Three electrons in a triple well, in one dimension

Three electrons (ħ = m = 1) move in the continuum on the whole line, in the potential v(x) = −4/cosh²(x + 2.75) − 4/cosh²(x + 0.25) − 4/cosh²(x − 2.75). They have the softened Coulomb repulsion w(r) = 1/√(r² + 0.25). E is the lowest doublet, and E′ the lowest quartet.

Bounds, including those on v, orbital energies and Onsager's cost, are rounded outwards (lower ones down, upper ones up). Gaps come from the printed numbers.

Cutting the line at ±7 with Neumann conditions can only lower E, and v ≥ −0.004 outside. With one, two or three electrons out there, their repulsion dropped and the rest bounded as below, the energy is at least −5.792 − 0.004 = −5.796, −3.157 − 2 × 0.004 = −3.165 or −3 × 0.004 = −0.012. So a lower bound for |x| < 7 holds on the whole line, up to −5.796.

Inside the cuts, orbitals 1 to 4 have energies of at least −3.157, −2.924, −2.865, −1.559. Dropping w gives E ≥ −2 × 3.157 − 2.924 = −9.238.

Onsager: w is positive definite, so the three electrons with countercharges 0.8, 0.8 and 0.8 at −2.75, −0.25 and 2.75 have energy ≥ 0, self-terms included. In place of their repulsion, v gains 0.8w(|x + 2.75|) + 0.8w(|x + 0.25|) + 0.8w(|x − 2.75|), at a cost of ½(3 + 0.8² + 0.8² + 0.8²)w(0) + 0.64w(2.5) + 0.64w(3) + 0.64w(5.5) ≤ 5.498. The new levels inside the cuts give E ≥ −2 × 1.415 − 1.245 − 5.498 = −9.573, worse than dropping w.

A preliminary trial state gives E ≤ −8. Bazley's inequality w ≥ P[P(w + c)⁻¹P]⁻¹P − c holds for any projection P and shift c > 0. If P keeps the orbital products with energy under the cutoff −8 + 3c, all others stay at or above −8, and a finite matrix gives the bound. Projected singly, the pairs in the orbitals (1,1,2), even or odd under exchange, would trade means for harmonic means:
pair | number | ⟨w⟩ | 1/⟨1/(w + 0.2)⟩ − 0.2
(1,1) even | 1 | 0.955 | 0.715
(1,2) odd | 1.5 | 0.690 − 0.290 ≈ 0.400 | 0.356
(1,2) even | 0.5 | 0.690 + 0.290 ≈ 0.980 | 0.652
First order is about −9.238 + 0.955 + 1.5 × 0.400 + 0.5 × 0.980 ≈ −7.193. The cutoff −7.4 keeps 15 doublets and gives −8.019. The best trial state's main configurations in the first eight orbitals have these uncertified weights.
orbitals | energy | in that matrix's lowest state | in the best trial state
(1,1,3) | −2 × 3.157 − 2.865 = −9.179 | 0.4405 | 0.4273
(1,1,2) | −2 × 3.157 − 2.924 = −9.238 | 0.2476 | 0.2510
(2,2,3) | −2 × 2.924 − 2.865 = −8.713 | 0.1555 | 0.1580
(1,2,3) | −3.157 − 2.924 − 2.865 = −8.946 | 0.0640 | 0.0734
(2,3,3) | −2.924 − 2 × 2.865 = −8.654 | 0.0693 | 0.0731
(1,3,4) | −3.157 − 2.865 − 1.559 = −7.581 | 0.0047 | 0.0051
(1,3,3) | −3.157 − 2 × 2.865 = −8.887 | 0.0068 | 0.0023
all others | – | 0.0116 | 0.0098

Rayleigh–Ritz with walls at ±7 gives upper bounds, and gaps are relative to w's effect, 1.23.
c | cutoff | Neumann states | lower | upper | gap | time
0.2 | −7.4 | 15 | −8.019 | −7.996 | 1.9% | 0.11 s
0.7 | −5.9 | 50 | −8.0078 | −8.0044 | 0.28% | 0.095 s
1.5 | −3.5 | 185 | −8.00610 | −8.00540 | 0.057% | 0.17 s
3 | 1 | 774 | −8.00572 | −8.00555 | 0.014% | 0.66 s
At the fixed cutoff −3.5, c = 0.075 gives −8.00715, c = 0.75 gives −8.00640, c = 1.5 gives −8.00610 and c = 1.65 gives only the omitted states' −3.5 − 3 × 1.65 = −8.45. Altogether −8.00572 ≤ E ≤ −8.00555.

The same method encloses the other state.
state | bound without w (inside the cuts) | main orbitals and weight | lower | upper | minus E
lowest quartet | −8.946 | (1,2,3), 99% | −7.955030 | −7.955006 | [0.050520, 0.050714]

Other repulsions give:
w | E | E′ − E
0.1/√(r² + 0.25) | [−9.06003, −9.05997] | [0.21665, 0.21672]
0.25/√(r² + 0.25) | [−8.85058, −8.85044] | [0.15724, 0.15741]
0.5/√(r² + 0.25) | [−8.54636, −8.54615] | [0.10118, 0.10145]
1.5/√(r² + 0.25) | [−7.50197, −7.50177] | [0.02893, 0.02925]